A one-dimensional mixture of five Bose gases with contact repulsion

Spinless particles fill an infinite line, with ħ = 1, total density 1 and pair potentials λc δ(x − x′). We bound the ground-state energy per particle, E, at λ = 0.05, 0.1, 1 and 5.

Species | Density | Mass | c with A | c with B | c with C | c with D | c with E
A (boson) | 0.2 | 1 | 8 | 3 | 3 | 2 | 2
B (boson) | 0.2 | 4 | 3 | 4 | 5 | 1 | 0
C (boson) | 0.1 | 0.5 | 3 | 5 | 4 | 2 | 0
D (boson) | 0.3 | 2 | 2 | 1 | 2 | 3 | 1
E (boson) | 0.2 | 2 | 2 | 0 | 0 | 1 | 2

Bounds on E and e(γ) are rounded outwards (lower ones down, upper ones up). Gaps come from the printed numbers.

A Lieb–Liniger gas of density n, inverse mass μ and coupling g has the energy density μn³e(γ)/2, with γ = g/(μn). Here e rises from γ at weak coupling to π²/3, and is enclosed from its integral equation, at the unrounded γ. The lowest state of any symmetry is bosonic, so this is a lower bound for any set of species that share μ and g. Split H into such pieces, where the μ's of those that hold a species add to at most its 1/mass, and the g's of those that hold a pair to at most its λc. The pieces' energies add to a lower bound.

λ | Piece | n | μ | g | γ | e(γ) ≥ | Energy
0.05 | ABCD | 0.8 | 0.11 | 0.05 | 0.568 | 0.4070 | 0.01146
0.05 | ABC | 0.5 | 0.139 | 0.1 | 1.44 | 0.8370 | 0.00727
0.05 | ADE | 0.7 | 0.22 | 0.05 | 0.325 | 0.2529 | 0.00954
0.05 | AE | 0.4 | 0.24 | 0.05 | 0.521 | 0.3786 | 0.00291
0.05 | CD | 0.4 | 0.165 | 0.05 | 0.758 | 0.5143 | 0.00272
0.05 | A | 0.2 | 0.291 | 0.15 | 2.58 | 1.234 | 0.00144
0.05 | B | 0.2 | 0.001 | 0.05 | 250 | 3.237 | 0.00001
So E ≥ 0.0353. Unused coupling: BC 0.1.
0.1 | ABCD | 0.8 | 0.11 | 0.1 | 1.14 | 0.7041 | 0.01983
0.1 | ABC | 0.5 | 0.136 | 0.2 | 2.94 | 1.336 | 0.01136
0.1 | ADE | 0.7 | 0.23 | 0.1 | 0.621 | 0.4380 | 0.01728
0.1 | AE | 0.4 | 0.262 | 0.1 | 0.954 | 0.6165 | 0.00517
0.1 | CD | 0.4 | 0.152 | 0.1 | 1.64 | 0.9198 | 0.00447
0.1 | A | 0.2 | 0.262 | 0.3 | 5.73 | 1.880 | 0.00197
0.1 | B | 0.2 | 0.004 | 0.1 | 125 | 3.187 | 0.00005
So E ≥ 0.0601. Unused coupling: BC 0.2.
1 | ABCD | 0.8 | 0.22 | 1 | 5.68 | 1.874 | 0.1055
1 | ABC | 0.5 | 0.0295 | 0.53 | 35.9 | 2.953 | 0.0054
1 | ADE | 0.7 | 0.279 | 1 | 5.12 | 1.788 | 0.0856
1 | AC | 0.3 | 0.25 | 1.47 | 19.6 | 2.714 | 0.0092
1 | AE | 0.4 | 0.221 | 1 | 11.3 | 2.395 | 0.0169
1 | A | 0.2 | 0.0005 | 3 | 30000 | 3.288 | 7×10⁻⁶
1 | B | 0.2 | 0.0005 | 2.47 | 24700 | 3.288 | 7×10⁻⁶
1 | C | 0.1 | 1.5005 | 1 | 6.66 | 2.003 | 0.0015
1 | D | 0.3 | 0.001 | 1 | 3330 | 3.285 | 0.00004
So E ≥ 0.224. Unused coupling: AB 1.47, BC 3.47, CD 1.
5 | ABCD | 0.8 | 0.25 | 5 | 25.0 | 2.823 | 0.1807
5 | ADE | 0.7 | 0.25 | 5 | 28.6 | 2.875 | 0.1233
5 | AC | 0.3 | 0.25 | 9.2 | 123 | 3.185 | 0.0107
5 | AE | 0.4 | 0.25 | 5 | 50.0 | 3.042 | 0.0243
5 | C | 0.1 | 1.5 | 5.8 | 38.7 | 2.975 | 0.0022
So E ≥ 0.341. Unused coupling: AA 15.8, AB 10, AC 0.8, BB 15, BC 20, CD 5, DD 5.

From above, a group of species shares one Lieb–Liniger wavefunction, with μ averaged over its particles and g over its pairs. Groups that overlap are independent, and add the mean field λc n n′ for each two of their species. Separate domains divide the line; n is then the density inside one, and its energy is weighted by its share.

λ | Group | Domain (share) | n | μ | g | γ | e(γ) ≤ | Energy
0.05 | A | 1 (0.77) | 20/77 | 1 | 0.4 | 1.54 | 0.8786 | 0.00593
0.05 | B | 1 (0.77) | 20/77 | 0.25 | 0.2 | 3.08 | 1.373 | 0.00232
0.05 | D | 1 (0.77) | 30/77 | 0.5 | 0.15 | 0.770 | 0.5211 | 0.00593
0.05 | C | 2 (0.23) | 10/23 | 2 | 0.2 | 0.230 | 0.1867 | 0.00353
0.05 | E | 2 (0.23) | 20/23 | 0.5 | 0.1 | 0.230 | 0.1867 | 0.00706
Mean field adds 0.01948, so E ≤ 0.0443.
0.1 | AB | 1 (0.77) | 40/77 | 0.625 | 0.45 | 1.39 | 0.8150 | 0.02749
0.1 | D | 1 (0.77) | 30/77 | 0.5 | 0.3 | 1.54 | 0.8786 | 0.01000
0.1 | C | 2 (0.23) | 10/23 | 2 | 0.4 | 0.460 | 0.3412 | 0.00645
0.1 | E | 2 (0.23) | 20/23 | 0.5 | 0.2 | 0.460 | 0.3412 | 0.01290
Mean field adds 0.02338, so E ≤ 0.0803.
1 | ACD | 1 (0.74) | 30/37 | 11/12 | 37/12 | 4.15 | 1.615 | 0.2920
1 | B | 2 (0.26) | 10/13 | 0.25 | 4 | 20.8 | 2.743 | 0.0406
1 | E | 2 (0.26) | 10/13 | 0.5 | 2 | 5.20 | 1.802 | 0.0533
So E ≤ 0.386.
5 | A | 1 (0.28) | 5/7 | 1 | 40 | 56.0 | 3.068 | 0.1565
5 | BC | 2 (0.4) | 0.75 | 5/6 | 200/9 | 35.6 | 2.950 | 0.2074
5 | E | 2 (0.4) | 0.5 | 0.5 | 10 | 40.0 | 2.985 | 0.0373
5 | D | 3 (0.32) | 15/16 | 0.5 | 15 | 32.0 | 2.916 | 0.1922
So E ≤ 0.594.

Method | λ = 0.05 | λ = 0.1 | λ = 1 | λ = 5
E ≥, pieces of one species (0.04 s per λ) | 0.0120 | 0.0187 | 0.041 | 0.046
E ≥, pieces of up to two species (0.2 s) | 0.0264 | 0.0436 | 0.127 | 0.160
E ≥, pieces of up to three species (0.3 s) | 0.0347 | 0.0584 | 0.198 | 0.290
E ≥, pieces of up to four species (0.3 s) | 0.0353 | 0.0601 | 0.224 | 0.341
E ≥, pieces of up to five species (0.3 s) | 0.0353 | 0.0601 | 0.224 | 0.341
E ≤, all independent | 0.0451 | 0.0848 | 0.702 | 3.347
E ≤, one group | 0.0462 | 0.0858 | 0.485 | 0.909
E ≤, all apart | 0.0739 | 0.1316 | 0.569 | 0.873
E ≤, best grouping | 0.0443 | 0.0803 | 0.386 | 0.594
best gap/upper bound | 20% | 25% | 42% | 43%